An expectation value from energy bounds for a three-term power-law potential in two dimensions

(a) A particle in two dimensions has H = −∇² + V with V = r²/4 + r/4 − 1/r (ħ²/2m = 1). E₀ is its lowest energy with angular momentum ℓ = 3. Enclose ⟨r⟩₀, the average in the eigenstate of energy E₀.
(b) As in (a), with V = r²/4 + r/4 − 2/r.
(c) As in (a), with V = r²/4 + r/4 − 16/r.

Bounds are rounded outwards (lower ones down, upper ones up). Gaps and percentages come from the rounded numbers as printed.

(a) Writing ψ = r³e^(3iθ)f(r) makes f a radial function in 8 dimensions, with ∇²f = f″ + 7f′/r and weight r⁷.

If H + λO ≥ e, then E₀ + λ⟨O⟩₀ ≥ e. With an upper bound on E₀, each sign of λ bounds ⟨O⟩₀ from one side. Here O = r. The state f = e^(−a²r²/2) has ⟨rⁿ⁺²⟩/⟨rⁿ⟩ = (n + 8)/(2a²) and ⟨r⟩ = 35√π/(32a), and kinetic energy 4a². So ⟨H⟩ = 4a² + 1/a² + 35√π/(128a) − 5√π·a/16, which has a minimum near a = 0.755, and a = 3/4 gives E₀ ≤ 9/4 + 16/9 + 35√π/96 − 15√π/64 < 4.2586. That decimal is used below.

For real W(r), integrating ‖f′ + Wf‖² by parts gives H = A†A + U, with A = d/dr + W and U = V + div W − W², where div W = W′ + 7W/r (it is enough to treat f that vanish near r = 0). As A†A ≥ 0, H ≥ inf U, and a number lies under U if the difference can be written with no negative term.

With λ = 1/4, V becomes r²/4 + r/2 − 1/r. For W = r/2 + 3/10,
  div W = 4 + 21/(10r) and W² = r²/4 + 3r/10 + 9/100
  U = r/5 + 391/100 + 11/(10r)
  r(U − 1453/300) = r²/5 − 14r/15 + 11/10 = (1/5)(r − 7/3)² + 1/90 ≥ 0
so H + (1/4)O ≥ 1453/300 > 4.843. Hence ⟨O⟩₀ ≥ (1453/300 − 4.2586)/(1/4) = 8771/3750 > 2.338.

With λ = −1/4, V becomes r²/4 − 1/r. For W = 19r/40 + 1/7,
  div W = 19/5 + 1/r and W² = 361r²/1600 + 19r/140 + 1/49
  U = 39r²/1600 − 19r/140 + 926/245
  U − 359/100 = 39r²/1600 − 19r/140 + 929/4900 = (39/1600)(r − 760/273)² + 131/191100 ≥ 0
so H − (1/4)O ≥ 359/100 = 3.59. Hence ⟨O⟩₀ ≤ (359/100 − 4.2586)/(−1/4) = 3343/1250 < 2.675.

So 2.338 ≤ ⟨r⟩₀ ≤ 2.675, a gap of 51% of the observable's standard deviation (0.667). Numerically (uncertified) ⟨r⟩₀ ≈ 2.5626. On the same scale the lower bound misses it by 34%, and the upper by 17%.

(b) The state f = e^(−a²r²/2) has ⟨rⁿ⁺²⟩/⟨rⁿ⟩ = (n + 8)/(2a²) and ⟨r⟩ = 35√π/(32a), and kinetic energy 4a². So ⟨H⟩ = 4a² + 1/a² + 35√π/(128a) − 5√π·a/8, which has a minimum near a = 0.775, and a = 23/30 gives E₀ ≤ 529/225 + 900/529 + 525√π/1472 − 23√π/48 < 3.8353. That decimal is used below.

With λ = 1/4, V becomes r²/4 + r/2 − 2/r. For W = r/2 + 3/8,
  div W = 4 + 21/(8r) and W² = r²/4 + 3r/8 + 9/64
  U = r/8 + 247/64 + 5/(8r)
  r(U − 53/12) = r²/8 − 107r/192 + 5/8 = (1/8)(r − 107/48)² + 71/18432 ≥ 0
so H + (1/4)O ≥ 53/12 > 4.416. Hence ⟨O⟩₀ ≥ (53/12 − 3.8353)/(1/4) = 17441/7500 > 2.325.

With λ = −1/4, V becomes r²/4 − 2/r. For W = 9r/20 + 2/7,
  div W = 18/5 + 2/r and W² = 81r²/400 + 9r/35 + 4/49
  U = 19r²/400 − 9r/35 + 862/245
  U − 19/6 = 19r²/400 − 9r/35 + 517/1470 = (19/400)(r − 360/133)² + 103/27930 ≥ 0
so H − (1/4)O ≥ 19/6 > 3.166. Hence ⟨O⟩₀ ≤ (19/6 − 3.8353)/(−1/4) = 20059/7500 < 2.675.

So 2.325 ≤ ⟨r⟩₀ ≤ 2.675, a gap of 53% of the observable's standard deviation (0.661). Numerically (uncertified) ⟨r⟩₀ ≈ 2.4938. On the same scale the lower bound misses it by 26%, and the upper by 27%.

(c) Take f = (1 + r)φ with φ = e^(−3r), so that f′/φ = −3r − 2. Averaging over the normalized φ², ⟨rⁿ⁺¹⟩/⟨rⁿ⟩ = (n + 8)/6, so ⟨1/r⟩ = 6/7, ⟨r⟩ = 4/3, ⟨r²⟩ = 2, ⟨r³⟩ = 10/3 and ⟨r⁴⟩ = 55/9. Then
  norm = ⟨r² + 2r + 1⟩ = 2 + 8/3 + 1 = 17/3
  kinetic = ⟨9r² + 12r + 4⟩ = 18 + 16 + 4 = 38
  potential = ⟨r⁴/4 + 3r³/4 + 3r²/4 − 63r/4 − 32 − 16/r⟩ = 55/36 + 5/2 + 3/2 − 21 − 32 − 96/7 = −15419/252
and E₀ ≤ (38 − 15419/252)/(17/3) = −5843/1428 < −4.091. That decimal is used below.

With λ = 1, V becomes r²/4 + 5r/4 − 16/r. For W = 7r/20 + 16/7,
  div W = 14/5 + 16/r and W² = 49r²/400 + 8r/5 + 256/49
  U = 51r²/400 − 7r/20 − 594/245
  U + 8/3 = 51r²/400 − 7r/20 + 178/735 = (51/400)(r − 70/51)² + 33/16660 ≥ 0
so H + O ≥ −8/3 > −2.667. Hence ⟨O⟩₀ ≥ (−8/3 + 4.091) = 4273/3000 > 1.424.

With λ = −1, V becomes r²/4 − 3r/4 − 16/r. For W = 7/3,
  div W = 49/(3r) and W² = 49/9
  U = r²/4 − 3r/4 − 49/9 + 1/(3r)
  r(U + 93/16) = r³/4 − 3r²/4 + 53r/144 + 1/3 = (1/4)r(r − 5/3)² + (1/12)(r − 2)² + r/144 ≥ 0
so H − O ≥ −93/16 > −5.813. Hence ⟨O⟩₀ ≤ (−93/16 + 4.091)/(−1) = 3443/2000 < 1.722.

So 1.424 ≤ ⟨r⟩₀ ≤ 1.722, a gap of 60% of the observable's standard deviation (0.496). Numerically (uncertified) ⟨r⟩₀ ≈ 1.5156. On the same scale the lower bound misses it by 18%, and the upper by 42%.